Ground-state bootstrap of a Kerr oscillator with one- and two-photon driving

A bosonic mode a has, with no cut-off on the number of quanta,
  H = 0.25a†³a³ − 0.5a†²a² + a†a + 2(a† + a) + 3(a†² + a²).
Bound its lowest eigenvalue E₀ on both sides.

Bounds, including derived ones, are rounded outwards (lower ones down, upper ones up). Widths and growth factors come from the printed numbers, and keep two significant digits.

Means are taken in a ground state, averaged over complex conjugation, so they are real. The equation of motion is
  [a, H] = 0.75a†²a³ − a†a² + 6a† + a + 2
For y(m, n) = ⟨a†ᵐaⁿ⟩, stationarity is the recursion
  0.75(m − n) y(m + 2, n + 2) + 0.25(m − n)(3m + 3n − 7) y(m + 1, n + 1) − 6n y(m + 1, n − 1) + 0.25(m − n)(m² + mn + n² − 5m − 5n + 8) y(m, n) + 6m y(m − 1, n + 1) − 2n y(m, n − 1) + 2m y(m − 1, n) − 3n(n − 1) y(m, n − 2) + 3m(m − 1) y(m − 2, n) = 0
Some of its first cases, as ⟨[O, H]⟩ = 0, are
  O = a: 0.75⟨a†²a³⟩ − ⟨a†a²⟩ + 7⟨a⟩ + 2 = 0
  O = a²: 1.5⟨a†²a⁴⟩ − 0.5⟨a†a³⟩ + ⟨a²⟩ + 12⟨a†a⟩ + 4⟨a⟩ + 6 = 0
  O = a†a²: 0.75⟨a†³a⁴⟩ + 0.5⟨a†²a³⟩ − 6⟨a³⟩ + 12⟨a†a²⟩ − 2⟨a²⟩ + 4⟨a†a⟩ + 6⟨a⟩ = 0
  O = a³: 2.25⟨a†²a⁵⟩ + 1.5⟨a†a⁴⟩ + 1.5⟨a³⟩ + 18⟨a†a²⟩ + 6⟨a²⟩ + 18⟨a⟩ = 0
No operator lowers the ground energy, so ⟨O†[H, O]⟩ ≥ 0:
  O = a: −0.75⟨a†³a³⟩ + ⟨a†²a²⟩ − 6⟨a²⟩ − ⟨a†a⟩ − 2⟨a⟩ ≥ 0
  O = a†: 0.75⟨a†³a³⟩ + 1.25⟨a†²a²⟩ + 6⟨a²⟩ − ⟨a†a⟩ + 2⟨a⟩ + 1 ≥ 0
  O = a†a: −12⟨a²⟩ − 2⟨a⟩ ≥ 0
  O = a²: −1.5⟨a†⁴a⁴⟩ + 0.5⟨a†³a³⟩ − 12⟨a†a³⟩ − ⟨a†²a²⟩ − 4⟨a†a²⟩ − 6⟨a²⟩ ≥ 0
  O = a†²: 1.5⟨a†⁴a⁴⟩ + 11.5⟨a†³a³⟩ + 12⟨a†a³⟩ + 16⟨a†²a²⟩ + 4⟨a†a²⟩ + 30⟨a²⟩ + ⟨a†a⟩ + 8⟨a⟩ + 2 ≥ 0

For a short certificate, H equals −14.54 + v†Gv, where the positive pivots of G's Gaussian elimination show that it is a sum of squares:
  v = (a†a², a†²a, a², a†a, a, a†, 1), G = [0.18539, 0, −0.03481, 0.03723, −0.2997, 0.3768, −0.1263; 0, 0.06461, 0, −0.00242, −0.1825, −0.4118, −0.0598; −0.03481, 0, 0.37457, −0.1943, 0.2508, 0, 2.029; 0.03723, −0.00242, −0.1943, 0.1046, −0.15219, 0.0551, −1.05; −0.2997, −0.1825, 0.2508, −0.15219, 1.10638, 0.5942, 1.434; 0.3768, −0.4118, 0, 0.0551, 0.5942, 3.407, 0.5109; −0.1263, −0.0598, 2.029, −1.05, 1.434, 0.5109, 11.133], pivots ≈ 0.19, 0.065, 0.37, 0.0017, 0.0036, 7.8×10⁻⁴, 0.041
So E₀ ≥ −14.54.

By themselves, squares O†O with O above degree 3 add nothing, since their leading terms can't cancel. They count in the rows that impose both ⟨O†O⟩ ≥ 0 and ⟨O†[H, O]⟩ ≥ 0. The table has the least and greatest ⟨H⟩ that the constraints allow, for all O up to a degree, from exactly checked semidefinite duals. The width between them is relative to 0.821, the best upper bound's gain over the best coherent state, whose energy is about −13.296.

constraints | free moments | lower | upper | width | seconds
squares only | 15 | −14.218 | none | — | 0.02
both, degree 3 | 17 | −14.216 | −12.149 | 2.5 | 0.07
both, degree 4 | 22 | −14.133 | −14.006 | 0.15 | 0.1
both, degree 5 | 27 | −14.1169119 | −14.105 | 0.015 | 0.2
both, degree 6 | 32 | −14.116907695 | −14.1112 | 0.0070 | 0.5
both, degree 7 | 37 | −14.116907695 | −14.1169061 | 1.9×10⁻⁶ | 1

A trial state with 70 oscillator states gives E₀ ≤ −14.116907694. With constraints left out at degree 5, each bound's distance from the opposite end of the best interval, [−14.116907695, −14.116907694], grows by the factor in brackets:

restriction | lower | upper
O above degree 3 only annihilates | −14.163 (×11000) | −13.413 (×59)
O above degree 3 has at most one creation operator | −14.134 (×4100) | −13.961 (×13)
⟨O†[H, O]⟩ ≥ 0 only to degree 4, stationarity kept | −14.11706 (×36) | −14.089 (×2.3)
⟨O†O⟩ only to degree 4 | −14.1199 (×710) | −14.094 (×1.9)

With ⟨H⟩ at most the trial state's energy, the constraints bound other means, beside uncertified values.

mean of | certified at degree 5 | an optimum with squares only
a†a | [3.71468, 3.71481] | 3.72
a†²a² | [12.57858, 12.57890] | 12.64
a† + a | [−0.36851, −0.36848] | −0.37
a†² + a² | [−6.78684, −6.78677] | −6.79

The best coherent state, rounded to a = −0.2 + 1.8i, gives E₀ ≤ −13.277. The ratio ⟨a†²a²⟩/⟨a†a⟩² is in [0.9115, 0.9116], so the number distribution is narrower than Poisson's.